Combining N-representability conditions on a budget: 8 electrons in 6 orbitals of thionitrous acid with its H–S–N–O dihedral at 0°

Thionitrous acid (HNOS, SMILES SN=O), turned about its S–N bond so that the dihedral H–S–N–O is 0° (from 180°). Bond lengths in Å: S–N 1.68; N–O 1.20. We keep 8 electrons in 6 localized RHF/6-31G* orbitals, and freeze the other 24. Filled in the mean field: 1 = σ(S–N), 2 = sp(N), 3 = π(N–O), 4 = p(S). Empty: 5 = π*(N–O), 6 = σ*(S–N).

H = Σ h_pq E_pq + ½ Σ (pq|rs)(E_pq E_rs − δ_qr E_ps), where E_pq = a_p†a_q + b_p†b_q, and a and b annihilate up and down electrons. Our bounds are for this finite model, defined by these rounded integrals, with h_pq = h_qp, (pq|rs) = (qp|rs) = (rs|pq) and all others zero. Repulsion integrals under 10 were replaced by their mean field. All energies are in millihartree.
h11 = −4174, h22 = −3892, h33 = −3324, h44 = −2711, h55 = −3280, h66 = −3054, h12 = −254, h16 = 488, h26 = 70, h34 = −192, h35 = −480, h45 = −241
(11|11) = 719, (11|22) = 509, (11|33) = 398, (11|44) = 401, (11|55) = 474, (11|66) = 564, (22|22) = 801, (22|33) = 443, (22|44) = 279, (22|55) = 545, (22|66) = 457, (33|33) = 594, (33|44) = 247, (33|55) = 550, (33|66) = 356, (44|44) = 452, (44|55) = 283, (44|66) = 389, (55|55) = 582, (55|66) = 423, (66|66) = 507
(12|12) = 27, (13|13) = 14, (14|14) = 25, (15|15) = 25, (16|16) = 141, (23|23) = 25, (25|25) = 60, (26|26) = 30, (34|34) = 10, (35|35) = 171, (45|45) = 33, (46|46) = 21, (56|56) = 20
(11|12) = 32, (11|16) = −99, (11|26) = −38, (11|34) = 37, (11|35) = 114, (11|45) = 30, (22|12) = 26, (22|16) = −151, (22|26) = 12, (22|34) = 37, (22|35) = 147, (22|45) = 69, (33|16) = −98, (33|26) = 14, (33|34) = −10, (33|35) = −64, (33|45) = 76, (44|16) = 51, (44|26) = −25, (44|35) = 39, (44|45) = −45, (55|12) = 15, (55|16) = −126, (55|34) = 11, (55|35) = 28, (55|45) = 75, (66|12) = 19, (66|16) = −60, (66|26) = −25, (66|34) = 23, (66|35) = 88, (66|45) = 10
(12|16) = −15, (12|26) = −22, (12|35) = 15, (13|14) = 13, (13|15) = 18, (13|25) = 14, (13|56) = −15, (14|15) = 12, (14|25) = 13, (14|46) = 17, (14|56) = −13, (15|23) = 12, (15|25) = 21, (15|36) = −12, (15|56) = −20, (16|34) = −14, (16|35) = −49, (16|45) = −47, (23|25) = 38, (24|25) = 13, (25|56) = −15, (34|35) = 39, (36|56) = 10

What is the best lower bound on the energy E of the lowest singlet that we can find, if the conditions that we add to P, Q and G may cost 1200 in all? The variational 2-RDM (two-electron reduced density matrix) lower bound, or bootstrap, is a semidefinite program. Its unknowns are the one- and two-body moments (expectation values), and it minimizes ⟨H⟩ under conditions that the true state meets. The moments that it finds, the minimizer, need not be those of any state. They can be taken real, and averaged over spin rotations and the changes of orbitals' signs that leave H unchanged. We start with the sum rules ⟨N⟩ = 8, ⟨E_pq N⟩ = 8⟨E_pq⟩ and ⟨S²⟩ = 0, and with ⟨O†O⟩ ≥ 0 for every O that removes two electrons (the P condition), adds two (Q) or moves one (G).

For orbital 1, say, n1 = E11, m1 = 2 − n1, and S1 is its spin. A configuration lists the number of electrons in each orbital. The upper bound comes from a trial state, here the lowest singlet eigenvector, at −16793.931. Its main configurations, with their weights rounded down, are 222200 93.6%, 220220 3.9%, 022202 0.64%, 122111 0.49%, 121211 0.27%, 202220 0.22%. Numbers are computed in floating point unless they are called proved. Proved bounds are rounded outwards. Unproved energies and gains can be off by 1 in their last digit, as we round them so that they add up. Working uses the printed numbers, an expectation value given without working uses the unrounded moments, and a 0 may be a small number rounded.

P, Q and G give −16797.084, which leaves a gap of 3.153. We show a few of the moments, rounded, in units of 10⁻⁴. We mostly pick ones that differ a lot from the trial state's.
moment | meaning | trial state | minimizer
n6 | electrons in σ*(S–N) | 255 | 305
m1m3 | holes in σ(S–N) times holes in π(N–O) | 47 | 121
m3n6 | holes in π(N–O) times electrons in σ*(S–N) | 50 | 122
n5n6 | electrons in π*(N–O) times electrons in σ*(S–N) | 111 | 253
S5·S6 | spin correlation of π*(N–O) and σ*(S–N) | −16 | −31
E61² | a pair from σ(S–N) to σ*(S–N) | −1644 | −1764
E51E63 | electrons from σ(S–N) to π*(N–O) and from π(N–O) to σ*(S–N) | 110 | 476
Against the trial state, the minimizer changes the terms of H that move no electrons by +5.04. Among the others, it saves most on moving a pair from σ(S–N) to σ*(S–N) (−1.69), then two electrons from σ(S–N) and π(N–O) to π*(N–O) and σ*(S–N) (−1.57), then a pair from π(N–O) to π*(N–O) (−0.94).
With K = n5 + n6 electrons excited, ⟨K(K − 1)⟩/⟨K⟩ would be 1 for double excitations alone. It is 1.02 in the trial state and 1.20 in the minimizer, whose excitations come in larger bunches.

Erdahl's T1 condition is ⟨O†O + OO†⟩ ≥ 0 for any sum O of products of three annihilators. The three-body terms cancel. T2 is like T1, but for products of a creator followed by two annihilators. The negative eigenvalues of the whole T1 matrix, over spin orbitals, add up to −237 in those units, with most weight on products of the orbitals 355 (19%), 166 (13%), 455 (10%) and 356 (9%). Those of T2 add up to −2761, led by 1†35 (5%), 3†16 (5%), 5†16 (4%) and 3†35 (4%).

T2′ extends T2 by letting each of its two squares add its own single annihilators, on any of the same orbitals, to O. Braces limit O to some orbitals. Three sets in braces give the orbitals for each of O's three factors. Doublet or quartet limits O to that spin. We can ask that a few orbitals have a positive reduced density matrix, with only the electron numbers and spins that the other orbitals can complete. Its higher moments are new unknowns, shared with any other condition on those orbitals.
A condition's cost is its number of Lagrange multipliers: one for an equation or inequality, and r(r + 1)/2 for each spin block with r rows, which makes 2034 for P, Q and G. Its least eigenvalue is that of its matrix at the current minimizer, in the moments' units, with a row for each distinct product of operators. Its gain is the rise in the bound when we add it and solve again. A density matrix has a row for each allowed state. Higher moments are chosen to make the least eigenvalue as large as possible, even where kept conditions share them.
These are the candidates, each tried on its own. They are of types drawn at random, with any orbitals picked from many choices for a large estimated gain, at this minimizer or at the one with another candidate added.
condition | cost | least eigenvalue | gain
(a) T2′ on {1,2} | 81 | −0.28 | 0.000
(b) T1 on {2,3,4,5} | 220 | −15 | 0.133
(c) density matrices of {1,2,4}, {1,2,6} and {3,4,5} | 273 | −0.95 | 0.523
(d) quartet T2 on {1,3,5,6} | 300 | −20 | 0.598
(e) quartet T2 on {1,3,4,5}†{1,5,6}{3,5,6} | 300 | −23 | 0.670
(f) T2 on {1,2,6}†{1,6}{3,5} | 378 | −23 | 0.452

Do the gains add? We try some pairs.
conditions | cost | sum of their gains | gain together
(a) and (b) | 301 | 0.133 | 0.133
(a) and (c) | 354 | 0.523 | 0.523
(a) and (d) | 381 | 0.598 | 0.621
(a) and (e) | 381 | 0.670 | 0.689
(a) and (f) | 459 | 0.452 | 0.454
(b) and (d) | 520 | 0.731 | 0.698
(b) and (e) | 520 | 0.803 | 0.694
(b) and (f) | 598 | 0.585 | 0.613
(c) and (e) | 573 | 1.193 | 1.149
(c) and (f) | 651 | 0.975 | 1.033
(d) and (e) | 600 | 1.268 | 0.849
(e) and (f) | 678 | 1.122 | 0.894
Of these pairs, (d) and (e) overlap most, by 0.419. (c) and (f) help each other most, by 0.058.

These are all the combinations that fit the budget and leave no room for another candidate.
conditions | cost | sum of their gains | gain together
(a), (b), (c), (d) and (e) | 1174 | 1.924 | 1.312
(a), (b), (c) and (f) | 952 | 1.108 | 1.211
(a), (b), (d) and (f) | 979 | 1.183 | 0.797
(a), (b), (e) and (f) | 979 | 1.255 | 0.957
(a), (c), (d) and (f) | 1032 | 1.573 | 1.103
(a), (c), (e) and (f) | 1032 | 1.645 | 1.278
(a), (d), (e) and (f) | 1059 | 1.720 | 0.938
(b), (c), (d) and (f) | 1171 | 1.706 | 1.242
(b), (c), (e) and (f) | 1171 | 1.778 | 1.365
(b), (d), (e) and (f) | 1198 | 1.853 | 0.963
We keep (b), (c), (e) and (f). Adding up the separate gains would have chosen (a), (b), (c), (d) and (e), and lost 0.053.

The gap is now 1.788. What is still wrong with the minimizer?
moment | meaning | trial state | minimizer
m4 | holes in p(S) | 98 | 133
n6 | electrons in σ*(S–N) | 255 | 298
n5n6 | electrons in π*(N–O) times electrons in σ*(S–N) | 111 | 207
E61² | a pair from σ(S–N) to σ*(S–N) | −1644 | −1690
E61E53 | electrons from σ(S–N) to σ*(S–N) and from π(N–O) to π*(N–O) | 833 | 920
Against the trial state, the minimizer changes the terms of H that move no electrons by +3.57. Among the others, it saves most on moving two electrons from σ(S–N) and π(N–O) to π*(N–O) and σ*(S–N) (−1.01), then a pair from σ(S–N) to σ*(S–N) (−0.66), then two electrons from σ(S–N) and sp(N) to π*(N–O) (−0.65).

The negative eigenvalues of T1 add up to −88, led by 166 (20%), 355 (17%), 455 (12%) and 356 (9%). Those of T2 add up to −1446, led by 1†35 (4%), 5†16 (4%), 3†36 (3%) and 2†35 (3%).

Leaving out each addition in turn would lose 0.087, 0.424, 0.154 and 0.186. For comparison, P, Q and G would leave 2.265 with all of T1 at a cost of 2695, or 0.094 with all of T2′ at a cost of 30201.

For the conditions that we kept, the Lagrange multipliers write H as a constant plus terms with nonnegative expectation values (a sum-of-squares certificate, too long to print). Rounding them and the trial state, checking in exact arithmetic and rounding the result outwards proves −16795.720 ≤ E ≤ −16793.931.
Evaluating the certificate in the trial state shows where the remaining gap is, rounded so as to add up: 0.051 in P, 0.436 in Q, 0.797 in G, 0.074 in T1 on {2,3,4,5}, 0.281 in the density matrices of {1,2,4}, {1,2,6} and {3,4,5}, 0.058 in quartet T2 on {1,3,4,5}†{1,5,6}{3,5,6} and 0.091 in T2 on {1,2,6}†{1,6}{3,5}.